Anisotropic Rabi model: seventh level of a sector

A doublet (σz = ±1, σ₊ = σ₋† = |↑⟩⟨↓|) couples to an untruncated oscillator a. In units of a's quantum,
H = a†a + 0.25σz + 0.4(aσ₊ + a†σ₋) + 0.8(a†σ₊ + aσ₋).
Enclose the seventh-lowest eigenvalue E among the states that H connects to |0,↓⟩ (no quanta).

Bounds are rounded outwards (lower ones down, upper ones up). Gaps come from the printed numbers.

aσ₊ annihilates |0,↓⟩, and a†σ₊ and a†σ₋ alternately generate |0,↓⟩, |1,↑⟩, |2,↓⟩, |3,↑⟩, |4,↓⟩, …. In this chain d(n) = ⟨n|H|n⟩ and β(n) = ⟨n−1|H|n⟩², counting sites from 0.
|2j,↓⟩: d(2j) = 2j − 0.25, β(2j) = 0.16(2j).
|2j+1,↑⟩: d(2j+1) = (2j+1) + 0.25 = 2j + 1.25, β(2j+1) = 0.64(2j+1).
Thus d = −0.25, 1.25, 1.75, 3.25, 3.75, 5.25, 5.75, 7.25, … and β = 0, 0.64, 0.32, 1.92, 0.64, 3.2, 0.96, 4.48, ….

For any weight q > 0, a link can lower the energy by at most qψ(n)² + (β/q)ψ(n−1)², by a completed square. So H ≥ diag R, with R(n) = d(n) − q(n) − β(n+1)/q(n+1) and q(0) = 0. For the tail, q(2j) = 0.125(2j) and q(2j+1) = 0.25(2j+1) give
R(2j) = 2j − 0.25 − 0.125(2j) − 2.56 = 1.75j − 2.81,
R(2j+1) = 2j + 1.25 − 0.25(2j+1) − 1.28 = 1.5j − 0.28.
Beyond site 14, R(n) ≥ R(15) = 10.22 ≥ x = 5.682, so there the pivots of H − x, eliminated inwards by p(n) = d(n) − x − β(n+1)/p(n+1), are at least q(n). From q(15) = 3.75, rounding down:
p(14): 8.068 − 9.6/3.75 → 5.508
p(13): 7.568 − 2.24/5.508 → 7.161
p(12): 6.068 − 8.32/7.161 → 4.906
p(11): 5.568 − 1.92/4.906 → 5.176
p(10): 4.068 − 7.04/5.176 → 2.707
p(9): 3.568 − 1.6/2.707 → 2.976
p(8): 2.068 − 5.76/2.976 → 0.132
p(7): 1.568 − 1.28/0.132 → −8.129
p(6): 0.068 + 4.48/8.129 → 0.619
p(5): −0.432 − 0.96/0.619 → −1.983
p(4): −1.932 + 3.2/1.983 → −0.319
p(3): −2.432 + 0.64/0.319 → −0.426
p(2): −3.932 + 1.92/0.426 → 0.575
p(1): −4.432 − 0.32/0.575 → −4.989
p(0): −5.932 + 0.64/4.989 → −5.804
With six negative pivots, Sylvester's law of inertia allows at most six levels below x, so E ≥ 5.682.

Cutting the chain after site 14 can only raise each level (Ritz). At x = 5.684, rounding up:
p(14): 8.066 → 8.066
p(13): 7.566 − 2.24/8.066 → 7.289
p(12): 6.066 − 8.32/7.289 → 4.925
p(11): 5.566 − 1.92/4.925 → 5.177
p(10): 4.066 − 7.04/5.177 → 2.707
p(9): 3.566 − 1.6/2.707 → 2.975
p(8): 2.066 − 5.76/2.975 → 0.13
p(7): 1.566 − 1.28/0.13 → −8.28
p(6): 0.066 + 4.48/8.28 → 0.608
p(5): −0.434 − 0.96/0.608 → −2.012
p(4): −1.934 + 3.2/2.012 → −0.343
p(3): −2.434 + 0.64/0.343 → −0.568
p(2): −3.934 + 1.92/0.568 → −0.553
p(1): −4.434 + 0.32/0.553 → −3.855
p(0): −5.934 + 0.64/3.855 → −5.767
Seven are negative, so E < 5.684.

Likewise, with more digits and enough sites to converge, for levels 1 to 8:
level | uncoupled | lower | upper
1 | −0.25 | −0.6258 | −0.6257
2 | 1.25 | 0.6682 | 0.6683
3 | 1.75 | 1.7260 | 1.7261
4 | 3.25 | 2.3769 | 2.3770
5 | 3.75 | 3.8785 | 3.8786
6 | 5.25 | 4.3611 | 4.3612
7 | 5.75 | 5.6831 | 5.6832
8 | 7.25 | 6.6365 | 6.6366
Levels 5 and 6 stay at least 0.482 apart.

Levels 6 to 8 have the mean spacing D ≈ 1.14. Each row is a separate certificate, whose pivots keep more digits than the worked ones.
last site kept | lower (pivots) | upper (chain cut there) | gap/D | time
6 | 4.19 (tail) | 7.04 | 2.5 | 4 ms
7 | 4.19 (tail) | 6.60 | 2.1 | 3 ms
9 | 5.44 | 5.86 | 0.37 | 3 ms
11 | 5.663 | 5.690 | 0.024 | 4 ms
14 | 5.683134 | 5.683162 | 2.5e-5 | 4 ms
16 | 5.683153379 | 5.683153472 | 8.2e-8 | 5 ms
(tail): set by the least R further out.

The uncertified eigenvector's largest weights are 44.6% on |8,↓⟩, 29.0% on |9,↑⟩ and 9.0% on |6,↓⟩, with ⟨a†a⟩ ≈ 7.96 and ⟨σz⟩ ≈ −0.289.